H₄³⁺ as a T: a two-sided bound from Temple's inequality, with the next level bounded by Sturmians

An electron moves around these fixed nuclei, with positions (x, y, z) in bohr:
  1: charge 1 at (−0.175, 0, 0)
  2: charge 1 at (0.525, 0, 0)
  3: charge 1 at (−0.175, 0.7, 0)
  4: charge 1 at (−0.175, −0.7, 0)
E is the ground-state energy. In atomic units, without the constant repulsion between the nuclei, H = −∇²/2 + V, where V is the sum over the nuclei of −(charge)/(distance from the nucleus). Write Δ for ∇².
A variational calculation with many Gaussians gives E ≈ −3.9369 (computed). It guides the search, but the proof does not rely on it. The task is to bound E from both sides, without a basis set. Proved bounds are rounded outwards at each step, and the window comes from the printed bounds.

Let E₁ be the next level among states that are even in y and z, as the lowest one is. On these states (H − E)(H − E₁) ≥ 0, as no level lies between. For a trial state with mean ⟨H⟩ < E₁ and variance σ² = ⟨H²⟩ − ⟨H⟩², that gives
  ⟨H⟩ − σ²/(E₁ − ⟨H⟩) ≤ E ≤ ⟨H⟩ (Temple's inequality).
E₁ may be replaced by a proved lower bound that is still above ⟨H⟩, but not by a variational estimate, which is too high. So first bound E₁ from below.

Let T = (k² − ∇²)/2. By the Birman–Schwinger principle, H has as many levels below −k²/2 as −kT⁻¹V has eigenvalues above k. For one nucleus of charge Z, that operator's eigenvalues are Z/n, and its eigenfunctions are the Sturmians of shell n, which are hydrogen-like orbitals that all have the exponent k. Keep the shells n ≤ N on each nucleus, and raise its other eigenvalues to Z/(N + 1). In the inner product ⟨f|T|g⟩, that gives
  −kT⁻¹V ≤ C + F,
where the number C is the sum of Z/(N + 1) over the nuclei, and F is the sum of Z(1/n − 1/(N + 1)) times the projection on each shell that is kept. F has finite rank, so its eigenvalues are those of a small matrix of the Sturmians' overlaps. These are polynomials times exponentials, such as (1 + kR) exp(−kR) for two 1s Sturmians a distance R apart. If C plus F's second largest eigenvalue on these states is at most k, then E₁ ≥ −k²/2. Each step tries one more shell on each group of nuclei, up to N = 3, and keeps the best if it gains enough. Here are the smallest such k, rounded up, as shells are added, where N is listed for the groups of nuclei {1}, {2} and {3, 4}:
  N | size of the matrix | C | k | F's two largest eigenvalues | −k²/2, rounded down
  1, 1, 1 | 3 | 2.000 | 2.31 | 1.111, 0.308 | −2.67
  2, 1, 1 | 5 | 1.833 | 2.23 | 1.293, 0.391 | −2.49
  1, 2, 1 | 5 | 1.833 | 2.29 | 1.265, 0.449 | −2.63
  1, 1, 2 | 6 | 1.667 | 2.08 | 1.469, 0.413 | −2.17 (kept)
One more step, not shown, raises the bound by less than 5% of its distance from the computed E, so it is not kept. At k = 2.08, the condition was verified in interval arithmetic, which proves E₁ ≥ −2.17.

Terms that are alike share a coefficient, and are written as sums:
  Σ is over all the nuclei
  Σ_A is over nucleus 1
  Σ_B is over nucleus 2
  Σ_C is over nuclei 3 and 4
  Σ_K is over the pair (1, 2), 0.70 apart
  Σ_L is over the pairs (1, 3) and (1, 4), 0.70 apart
  Σ_M is over the pairs (2, 3) and (2, 4), 0.99 apart
  Σ_T is over the triples (1, 2, 3) and (1, 2, 4)
Inside a sum, a, b and d are the electron's distances from the first, second and third nucleus. So |∇a| = 1 and Δa = 2/a, and c = ∇a·∇b is the cosine of the angle between the directions to the two nuclei. Also r² = x² + y² + z².

Now take ψ = P, with P a combination of Slater-like functions, so that Hψ = VP − ΔP/2. The variance is the mean square of Hψ/ψ − ⟨H⟩, the deviation of the local energy. The tables of regions show where that is large, but do not steer the search. Each round scans a fixed list of functions, with exponents and constants sized from the variational calculation, skipping any that are nearly combinations of those in use. Of the candidates that do not raise ⟨H⟩ too far, it keeps the one that gives the least σ². The others shown are sampled afterwards, favouring a low σ² or ⟨H⟩ but leaving out near-ties with the one kept. These rounds are only computed, and the last state is then treated rigorously.

Using the computed E, draw an exponent at random near 0.9√(−2E), and round it. Start with equal orbitals on all the nuclei, P = Σ(exp(−2.7a)).
Then ⟨H⟩ ≈ −3.77 and σ² ≈ 5.4. Temple's correction is about 5.4/1.6 ≈ 3.4.

Round 1. The variance comes from these regions:
  region | probability | share of σ² | mean deviation there
  within 0.3 of nucleus 1 | 7% | 14% | 0.6
  within 0.3 of nucleus 2 | 5% | 23% | 2.3
  within 0.3 of nucleus 3 or 4 | 10% | 53% | 3
  in between | 72% | 10% | −0.6
  over 1 from every nucleus | 6% | under 0.5% | −0.5
Some of the candidates have these Laplacians:
  f = Σ_L((a + b) exp(−1.35a − 1.35b)), Δf = Σ_L((2/a − 2.7(a + b)/a + 2/b − 2.7(a + b)/b − 5.4(1 + c) + 3.645(1 + c)(a + b)) exp(−1.35a − 1.35b)).
  f = exp(−2.7√(0.5 + r²)), Δf = (7.29r²/(0.5 + r²) + 2.7r²/((0.5 + r²)√(0.5 + r²)) − 8.1/√(0.5 + r²)) exp(−2.7√(0.5 + r²)).
  f = r² exp(−2.7√(0.5 + r²)), Δf = (6 + 7.29r⁴/(0.5 + r²) + 2.7r⁴/((0.5 + r²)√(0.5 + r²)) − 18.9r²/√(0.5 + r²)) exp(−2.7√(0.5 + r²)).
  f = Σ_K(exp(−2.7b)/(0.5 + a)), Δf = Σ_K((−5.4/(b(0.5 + a)) + 7.29/(0.5 + a) − 2/(a(0.5 + a)²) + 5.4c/(0.5 + a)² + 2/(0.5 + a)³) exp(−2.7b)).
  f = Σ_A(exp(−2.7a)/(0.5 + a)), Δf = Σ_A((−5.4/(a(0.5 + a)) + 7.29/(0.5 + a) − 2/(a(0.5 + a)²) + 5.4/(0.5 + a)² + 2/(0.5 + a)³) exp(−2.7a)).
With the coefficients that minimize σ² for each of the 90 candidates, the results include:
  function | its coefficient | ⟨H⟩ | σ²
  Σ_L((a + b) exp(−1.35a − 1.35b)) | 2.3 | −3.815 | 0.553
  exp(−2.7√(0.5 + r²)) | 13 | −3.933 | 0.128
  r² exp(−2.7√(0.5 + r²)) | 15 | −3.210 | 2.07
  Σ_K(exp(−2.7b)/(0.5 + a)) | no gain (meaning under about 1%)
  Σ_A(exp(−2.7a)/(0.5 + a)) | −0.098 | −3.758 | 5.15
Keep exp(−2.7√(0.5 + r²)). Rounded, P = Σ(exp(−2.7a)) + 13 exp(−2.7√(0.5 + r²)).
Then ⟨H⟩ ≈ −3.933 and σ² ≈ 0.13. Temple's correction is about 0.13/1.8 ≈ 0.072.

Round 2. The variance comes from these regions:
  region | probability | share of σ² | mean deviation there
  within 0.3 of nucleus 1 | 7% | 32% | −0.3
  within 0.3 of nucleus 2 | 4% | 4% | −0.16
  within 0.3 of nucleus 3 or 4 | 6% | 40% | within ±0.05
  in between | 75% | 24% | 0.04
  over 1 from every nucleus | 8% | under 0.5% | within ±0.005
Some of the candidates have these Laplacians:
  f = Σ_M(exp(−2.7b)/(0.5 + a)), Δf = Σ_M((−5.4/(b(0.5 + a)) + 7.29/(0.5 + a) − 2/(a(0.5 + a)²) + 5.4c/(0.5 + a)² + 2/(0.5 + a)³) exp(−2.7b)).
  f = Σ_C(exp(−2.7a)/(0.5 + a)), Δf = Σ_C((−5.4/(a(0.5 + a)) + 7.29/(0.5 + a) − 2/(a(0.5 + a)²) + 5.4/(0.5 + a)² + 2/(0.5 + a)³) exp(−2.7a)).
  f = Σ_A(exp(−2.7a)), Δf = Σ_A((7.29 − 5.4/a) exp(−2.7a)).
  f = Σ_L((b − a) exp(−2.7b)), Δf = Σ_L((−2/a + 2/b − 5.4(b − a)/b + 5.4(c − 1) + 7.29(b − a)) exp(−2.7b)).
  f = z² exp(−2.7√(0.5 + r²))/(0.5 + r²), Δf = (2/(0.5 + r²) − 18.9z²/((0.5 + r²)√(0.5 + r²)) − 14z²/(0.5 + r²)² + 7.29r²z²/(0.5 + r²)² + 13.5r²z²/((0.5 + r²)²√(0.5 + r²)) + 8r²z²/(0.5 + r²)³) exp(−2.7√(0.5 + r²)).
With the coefficients that minimize σ² for each of the 89 candidates, the results include:
  function | its coefficient | ⟨H⟩ | σ²
  Σ_M(exp(−2.7b)/(0.5 + a)) | −0.35 | −3.932 | 0.0980
  Σ_C(exp(−2.7a)/(0.5 + a)) | −0.11 | −3.934 | 0.0666
  Σ_A(exp(−2.7a)) | 0.42 | −3.932 | 0.0805
  Σ_L((b − a) exp(−2.7b)) | 0.32 | −3.934 | 0.0528
  z² exp(−2.7√(0.5 + r²))/(0.5 + r²) | −2.7 | −3.935 | 0.107
Keep Σ_L((b − a) exp(−2.7b)). Rounded, P = Σ(exp(−2.7a)) + 10 exp(−2.7√(0.5 + r²)) + 0.3 Σ_L((b − a) exp(−2.7b)).
Then ⟨H⟩ ≈ −3.934 and σ² ≈ 0.053. Temple's correction is about 0.053/1.8 ≈ 0.029.

Round 3. The variance comes from these regions:
  region | probability | share of σ² | mean deviation there
  within 0.3 of nucleus 1 | 8% | 11% | −0.05
  within 0.3 of nucleus 2 | 4% | 35% | 0.1
  within 0.3 of nucleus 3 or 4 | 6% | 14% | −0.23
  in between | 74% | 39% | 0.02
  over 1 from every nucleus | 8% | 1% | −0.03
Some of the candidates have these Laplacians:
  f = Σ_B(exp(−2.7a)/(0.5 + a)), Δf = Σ_B((−5.4/(a(0.5 + a)) + 7.29/(0.5 + a) − 2/(a(0.5 + a)²) + 5.4/(0.5 + a)² + 2/(0.5 + a)³) exp(−2.7a)).
  f = Σ_K(exp(−2.16a − 0.54b)), Δf = Σ_K((−4.32/a − 1.08/b + 0.2916(17 + 8c)) exp(−2.16a − 0.54b)).
  f = Σ_M(a² exp(−2.7b)), Δf = Σ_M((6 − 5.4a²/b + 7.29a² − 10.8ac) exp(−2.7b)).
  f = Σ_K((b² − a²) exp(−4b)), Δf = Σ_K((8a²/b − 24b − 16a² + 16ac + 16b²) exp(−4b)).
  f = y² exp(−2.7√(0.5 + r²))/(0.5 + r²), Δf = (2/(0.5 + r²) − 18.9y²/((0.5 + r²)√(0.5 + r²)) − 14y²/(0.5 + r²)² + 7.29r²y²/(0.5 + r²)² + 13.5r²y²/((0.5 + r²)²√(0.5 + r²)) + 8r²y²/(0.5 + r²)³) exp(−2.7√(0.5 + r²)).
With the coefficients that minimize σ² for each of the 88 candidates, the results include:
  function | its coefficient | ⟨H⟩ | σ²
  Σ_B(exp(−2.7a)/(0.5 + a)) | −0.084 | −3.9342 | 0.0270
  Σ_K(exp(−2.16a − 0.54b)) | 0.22 | −3.9330 | 0.0487
  Σ_M(a² exp(−2.7b)) | no gain
  Σ_K((b² − a²) exp(−4b)) | 0.33 | −3.9339 | 0.0261
  y² exp(−2.7√(0.5 + r²))/(0.5 + r²) | 2.2 | −3.9361 | 0.0361
Keep Σ_K((b² − a²) exp(−4b)). Rounded, P = Σ(exp(−2.7a)) + 8 exp(−2.7√(0.5 + r²)) + 0.4 Σ_L((b − a) exp(−2.7b)) + 0.33 Σ_K((b² − a²) exp(−4b)).
Then ⟨H⟩ ≈ −3.934 and σ² ≈ 0.026. Temple's correction is about 0.026/1.8 ≈ 0.014.

Round 4. The variance comes from these regions:
  region | probability | share of σ² | mean deviation there
  within 0.3 of nucleus 1 | 8% | 12% | 0.13
  within 0.3 of nucleus 2 | 4% | 10% | −0.03
  within 0.3 of nucleus 3 or 4 | 6% | 12% | −0.19
  in between | 74% | 65% | 0.01
  over 1 from every nucleus | 8% | 1% | −0.05
Some of the candidates have these Laplacians:
  f = Σ_K((a + b)² exp(−1.35a − 1.35b)), Δf = Σ_K((4(a + b)/a − 2.7(a + b)²/a + 4(a + b)/b − 2.7(a + b)²/b + 4(1 + c) − 10.8(1 + c)(a + b) + 3.645(1 + c)(a + b)²) exp(−1.35a − 1.35b)).
  f = y² exp(−4√(0.5 + r²)), Δf = (2 + 16r²y²/(0.5 + r²) + 4r²y²/((0.5 + r²)√(0.5 + r²)) − 28y²/√(0.5 + r²)) exp(−4√(0.5 + r²)).
  f = Σ_L(exp(−2a − 2b)), Δf = Σ_L((−4/a − 4/b + 8 + 8c) exp(−2a − 2b)).
  f = Σ_L(exp(−2.7a)/(0.5 + b)), Δf = Σ_L((−5.4/(a(0.5 + b)) + 7.29/(0.5 + b) − 2/(b(0.5 + b)²) + 5.4c/(0.5 + b)² + 2/(0.5 + b)³) exp(−2.7a)).
With the coefficients that minimize σ² for each of the 87 candidates, the results include:
  function | its coefficient | ⟨H⟩ | σ²
  y² exp(−2.7√(0.5 + r²))/(0.5 + r²) | 1.9 | −3.9360 | 0.0115
  Σ_K((a + b)² exp(−1.35a − 1.35b)) | 0.088 | −3.9346 | 0.0219
  y² exp(−4√(0.5 + r²)) | 7.3 | −3.9360 | 0.0112
  Σ_L(exp(−2a − 2b)) | no gain
  Σ_L(exp(−2.7a)/(0.5 + b)) | −0.072 | −3.9345 | 0.0232
Keep y² exp(−4√(0.5 + r²)). Rounded, P = Σ(exp(−2.7a)) + 8 exp(−2.7√(0.5 + r²)) + 0.38 Σ_L((b − a) exp(−2.7b)) + 0.32 Σ_K((b² − a²) exp(−4b)) + 7y² exp(−4√(0.5 + r²)).
Then ⟨H⟩ ≈ −3.9360 and σ² ≈ 0.011. Temple's correction is about 0.011/1.8 ≈ 0.0061.

Round 5. The variance comes from these regions:
  region | probability | share of σ² | mean deviation there
  within 0.3 of nucleus 1 | 8% | 13% | within ±0.005
  within 0.3 of nucleus 2 | 4% | 30% | −0.13
  within 0.3 of nucleus 3 or 4 | 6% | 8% | −0.06
  in between | 74% | 46% | 0.02
  over 1 from every nucleus | 8% | 3% | −0.05
Some of the candidates have these Laplacians:
  f = Σ_A(a² exp(−10a)), Δf = Σ_A((6 − 60a + 100a²) exp(−10a)).
  f = y² exp(−2.7√(1 + r²))/(1 + r²), Δf = (2/(1 + r²) − 18.9y²/((1 + r²)√(1 + r²)) − 14y²/(1 + r²)² + 7.29r²y²/(1 + r²)² + 13.5r²y²/((1 + r²)²√(1 + r²)) + 8r²y²/(1 + r²)³) exp(−2.7√(1 + r²)).
  f = Σ_K((b² − a²) exp(−10b)), Δf = Σ_K((20a²/b − 60b − 100a² + 40ac + 100b²) exp(−10b)).
  f = Σ_B(a exp(−2.7a)), Δf = Σ_B((2/a − 10.8 + 7.29a) exp(−2.7a)).
  f = Σ_K(ab exp(−2a − 2b)), Δf = Σ_K((2a/b + 2b/a − 8a − 8b + 2c + 8ab − 4ac − 4bc + 8abc) exp(−2a − 2b)).
With the coefficients that minimize σ² for each of the 86 candidates, the results include:
  function | its coefficient | ⟨H⟩ | σ²
  Σ_A(a² exp(−10a)) | no gain
  z² exp(−2.7√(0.5 + r²))/(0.5 + r²) | −0.72 | −3.9361 | 0.00894
  y² exp(−2.7√(1 + r²))/(1 + r²) | no gain
  Σ_K((b² − a²) exp(−10b)) | 0.10 | −3.9365 | 0.00691
  Σ_B(a exp(−2.7a)) | 0.24 | −3.9365 | 0.00778
  Σ_T((a + b + d) exp(−0.9a − 0.9b − 0.9d)) | 0.057 | −3.9362 | 0.0106
  Σ_K(ab exp(−2a − 2b)) | 1.5 | −3.9364 | 0.00797
Keep Σ_K((b² − a²) exp(−10b)). Rounded, P = Σ(exp(−2.7a)) + 8 exp(−2.7√(0.5 + r²)) + 0.38 Σ_L((b − a) exp(−2.7b)) + 0.2 Σ_K((b² − a²) exp(−4b)) + 8y² exp(−4√(0.5 + r²)) + 0.1 Σ_K((b² − a²) exp(−10b)).
Then ⟨H⟩ ≈ −3.9364 and σ² ≈ 0.0071. Temple's correction is about 0.0071/1.8 ≈ 0.0039.

Round 6. The variance comes from these regions:
  region | probability | share of σ² | mean deviation there
  within 0.3 of nucleus 1 | 8% | 23% | −0.03
  within 0.3 of nucleus 2 | 4% | 11% | −0.06
  within 0.3 of nucleus 3 or 4 | 6% | 11% | −0.05
  in between | 74% | 51% | 0.02
  over 1 from every nucleus | 8% | 4% | −0.05
Some of the candidates have these Laplacians:
  f = Σ_K((a² − b²) exp(−10a)), Δf = Σ_K((−60a + 20b²/a + 100a² − 100b² + 40bc) exp(−10a)).
  f = x² exp(−4√(1 + r²)), Δf = (2 + 16r²x²/(1 + r²) + 4r²x²/((1 + r²)√(1 + r²)) − 28x²/√(1 + r²)) exp(−4√(1 + r²)).
  f = x² exp(−2.7√(1 + r²))/(1 + r²), Δf = (2/(1 + r²) − 18.9x²/((1 + r²)√(1 + r²)) − 14x²/(1 + r²)² + 7.29r²x²/(1 + r²)² + 13.5r²x²/((1 + r²)²√(1 + r²)) + 8r²x²/(1 + r²)³) exp(−2.7√(1 + r²)).
  f = Σ_L(exp(−2.7a)/(2 + b)), Δf = Σ_L((−5.4/(a(2 + b)) + 7.29/(2 + b) − 2/(b(2 + b)²) + 5.4c/(2 + b)² + 2/(2 + b)³) exp(−2.7a)).
  f = Σ_A(exp(−10a)), Δf = Σ_A((100 − 20/a) exp(−10a)).
With the coefficients that minimize σ² for each of the 85 candidates, the results include:
  function | its coefficient | ⟨H⟩ | σ²
  Σ_K((a² − b²) exp(−10a)) | 0.056 | −3.9364 | 0.00522
  x² exp(−4√(1 + r²)) | 5.0 | −3.9366 | 0.00569
  x² exp(−2.7√(1 + r²))/(1 + r²) | 1.6 | −3.9366 | 0.00566
  Σ_L(exp(−2.7a)/(2 + b)) | −0.077 | −3.9365 | 0.00637
  Σ_A(exp(−10a)) | −0.025 | −3.9364 | 0.00558
Keep Σ_K((a² − b²) exp(−10a)). Rounded, P = Σ(exp(−2.7a)) + 7.4 exp(−2.7√(0.5 + r²)) + 0.4 Σ_L((b − a) exp(−2.7b)) + 0.22 Σ_K((b² − a²) exp(−4b)) + 7y² exp(−4√(0.5 + r²)) + 0.1 Σ_K((b² − a²) exp(−10b)) + 0.06 Σ_K((a² − b²) exp(−10a)).
Then ⟨H⟩ ≈ −3.9364 and σ² ≈ 0.0054. Temple's correction is about 0.0054/1.8 ≈ 0.0030.

Round 7. The variance comes from these regions:
  region | probability | share of σ² | mean deviation there
  within 0.3 of nucleus 1 | 8% | 5% | 0.01
  within 0.3 of nucleus 2 | 4% | 19% | within ±0.005
  within 0.3 of nucleus 3 or 4 | 6% | 13% | −0.02
  in between | 74% | 56% | 0.01
  over 1 from every nucleus | 8% | 7% | −0.06
Some of the candidates have these Laplacians:
  f = exp(−4√(1 + r²)), Δf = (16r²/(1 + r²) + 4r²/((1 + r²)√(1 + r²)) − 12/√(1 + r²)) exp(−4√(1 + r²)).
  f = Σ_M(b² exp(−2.7a)), Δf = Σ_M((6 − 5.4b²/a + 7.29b² − 10.8bc) exp(−2.7a)).
With the coefficients that minimize σ² for each of the 84 candidates, the results include:
  function | its coefficient | ⟨H⟩ | σ²
  exp(−4√(1 + r²)) | −7.2 | −3.93658 | 0.00452
  Σ_B(exp(−2.7a)/(0.5 + a)) | −0.020 | −3.93639 | 0.00496
  Σ_B(a exp(−2.7a)) | 0.21 | −3.93664 | 0.00371
  Σ_M(b² exp(−2.7a)) | 0.030 | −3.93664 | 0.00468
Keep Σ_B(a exp(−2.7a)). Rounded, P = Σ(exp(−2.7a)) + 6.8 exp(−2.7√(0.5 + r²)) + 0.42 Σ_L((b − a) exp(−2.7b)) + 0.24 Σ_K((b² − a²) exp(−4b)) + 6y² exp(−4√(0.5 + r²)) + 0.05 Σ_K((b² − a²) exp(−10b)) + 0.076 Σ_K((a² − b²) exp(−10a)) + 0.21 Σ_B(a exp(−2.7a)).
Then ⟨H⟩ ≈ −3.9366 and σ² ≈ 0.0038. Temple's correction is about 0.0038/1.8 ≈ 0.0021.
One more round still finds a gain, but only seven rounds were planned, so stop here.

For the last state kept, integration with interval arithmetic on boxes, with separate bounds at the nuclei and far away, gives −3.93683 ≤ ⟨H⟩ ≤ −3.93647 and σ² ≤ 0.00383. Temple's correction is at most 0.00383/1.76 ≤ 0.00218, which proves −3.93901 ≤ E ≤ −3.93647, a window of 0.0025.